Ising model on the tetragonal lattice of chains, with J₁, J₂, J₃′, W and h

The infinite tetragonal lattice of chains consists of the integer points (x, y, z), with metric R² = 3x² + 3y² + z². Each site has a spin σ = ±1, and H = Σ J σᵢσⱼ + Σ W σᵢσⱼσₖ − Σ h σᵢ, counting each pair once, with couplings labelled by symmetry class. W acts on every image of the straight row (0,0,0), (0,0,1), (0,0,2) (1 per site).

class | R² | example | pairs per site
1 | 1 | (0,0,0) to (0,0,1) | 1
2 | 3 | (0,0,0) to (1,0,0) | 2
3′ | 4 | (0,0,0) to (0,0,2), Δz = ±2 | 1

Bound the ground-state energy per site, E₀, for (J₁, J₂, J₃′, W, h) = (3, 1, 2, 1, 6), (3, −3, 3, −1, 1) and (3, 1, 2, −1, 1).

With spatial averages M = ⟨σ⟩, C = ⟨σᵢσⱼ⟩ and T = ⟨σᵢσⱼσₖ⟩, the energy per site is E = J₁C₁ + 2J₂C₂ + J₃′C₃′ + WT − hM. An inequality that holds in every state of a small cluster can be averaged over all the cluster's symmetry images. That makes it a linear constraint on these moments in any configuration, periodic or not. Below, a, b, c, … are the values on a cluster's sites, in order, and brackets give the classes of their pairs. Each step adds a constraint that the last optimum violates, and minimizes E again. The steps were picked from a wider search, with the final certificate known.

For (3, 1, 2, 1, 6), E = −6M + 3C₁ + 2C₂ + 2C₃′ + T. Term by term, E ≥ −14 at the moments (M, C₁, C₂, C₃′, T) = (1, −1, −1, −1, −1).
On the pair a (0,0,0), b (0,0,1) [in class 1], L₁ = ⟨(1−a)(1−b)⟩ = 1 − 2M + C₁ ≥ 0. It was −2 at the last optimum; now linear programming gives E ≥ −8 at (1, 1, −1, −1, −1).
On (0,0,0), (0,0,2) [in class 3′], L₂ = ⟨(1−a)(1−b)⟩ = 1 − 2M + C₃′ ≥ 0. It was −2, but (0, −1, −1, −1, −1) still reaches −8.
On the straight row a (0,0,0), b (0,0,1), c (0,0,2) [ab, bc in class 1; ac in 3′], ⟨(a+b+c)²⟩ = 3 + 4C₁ + 2C₃′ ≥ 1, as the sum is odd, so L₃ = 1 + 2C₁ + C₃′ ≥ 0. It was −2; now E ≥ −20/3 at (1/3, −1/3, −1, −1/3, −1).
On (0,0,0), (1,0,0) [in class 2], L₄ = ⟨(1−a)(1−b)⟩ = 1 − 2M + C₂ ≥ 0. It was −2/3; now E ≥ −16/3 at (1/3, −1/3, −1/3, −1/3, −1).
The certificate is E + 16/3 = (1/3)L₁ + (2/3)L₂ + (4/3)L₃ + 2L₄ + (1 + T), in which no term is negative. From above, a search of periodic cells suggests σ = −1 only where x + y − z ≡ 0 mod 3 (3-site cell). Per cell 2 of 3, 4 of 6 and 2 of 3 pairs are antiparallel, which matches the optimum, so E₀ = −16/3.
Relative to the ordering energy (a uniformly random configuration’s energy minus this one’s), 16/3, the gap went 163%, 50%, 50%, 25%, 0, and dropping one constraint reopens it to 13% (L₁), 13% (L₂), 50% (L₃) or 25% (L₄). For general couplings the multipliers are (J₁ − 4J₂ − 2J₃′ + h)/3 on L₁, (4J₃′ + h − 2J₁ − 4J₂)/6 on L₂, (2J₁ + 4J₂ + 2J₃′ − h)/6 on L₃, 2J₂ on L₄ and W on (1 + T). Varying h alone, the proof holds for 5 ≤ h ≤ 14.

For (3, −3, 3, −1, 1), E = −M + 3C₁ − 6C₂ + 3C₃′ − T. With L₁ to L₄, E ≥ −10 at (0, 0, 1, −1, 1).
On (0,0,0), (0,0,1), (0,0,2) [ab, bc in 1; ac in 3′; abc in T], L₅ = ⟨(1+a)(1−b)(1+c)⟩ = 1 + M − 2C₁ + C₃′ − T ≥ 0. It was −1; now E ≥ −48/5 at (1/5, −1/5, 1, −3/5, 1).
On the sites of L₅, L₆ = ⟨(1−a)(1−b)(1−c)⟩ = 1 − 3M + 2C₁ + C₃′ − T ≥ 0. It was −8/5; now E ≥ −9 at (0, 0, 1, −1, 0).
The certificate is E + 9 = (3/2)L₃ + (1/2)L₅ + (1/2)L₆ + 6(1 − C₂) + (1/2)(1 + C₃′). Take σ = −1 only where z ≡ 0, 1 mod 4 (4-site cell). Per cell 2 of 4, 0 of 8 and 4 of 4 pairs are antiparallel, which matches the optimum, so E₀ = −9.
Relative to the ordering energy, 9, the gap went 11%, 6.7%, 0, and dropping one constraint reopens it to 33% (L₃), 7.4% (L₅) or 6.7% (L₆). As M = (1/2)L₃ + (1/4)L₅ − (1/4)L₆ − (1/2)(1 + C₃′), any configuration within ε of E₀ has −ε ≤ M ≤ (1/2)ε.

For (3, 1, 2, −1, 1), E = −M + 3C₁ + 2C₂ + 2C₃′ − T. With L₁ to L₆, E ≥ −13/3 at (−1/3, −1/3, −1, −1/3, 1).
On the sites of L₄, L₇ = ⟨(1+a)(1+b)⟩ = 1 + 2M + C₂ ≥ 0. It was −2/3; now E ≥ −4 at (0, 0, −1, −1, 0).
The certificate is E + 4 = L₃ + (1/4)L₅ + (3/4)L₆ + (1/2)L₇ + (3/2)(1 + C₂). Take σ = −1 only where 2x + 2y + z ≡ 0, 1 mod 4 (4-site cell). Per cell 2 of 4, 8 of 8 and 4 of 4 pairs are antiparallel, which matches the optimum, so E₀ = −4.
Relative to the ordering energy, 4, the gap went 8.3%, 0, and dropping one constraint reopens it to 13% (L₃), 19% (L₆) or 8.3% (L₇). Dropping just L₅ costs nothing. The simpler choice of σ = −1 only where x + y + z ≡ 0 mod 2 (2-site cell) has moments (0, −1, −1, 1, 0), so the certificate's nonzero term is L₅ = 4, and it lies (1/4)·4 = 1 above the lower bound.

The searches whose results were kept took 0.7 s.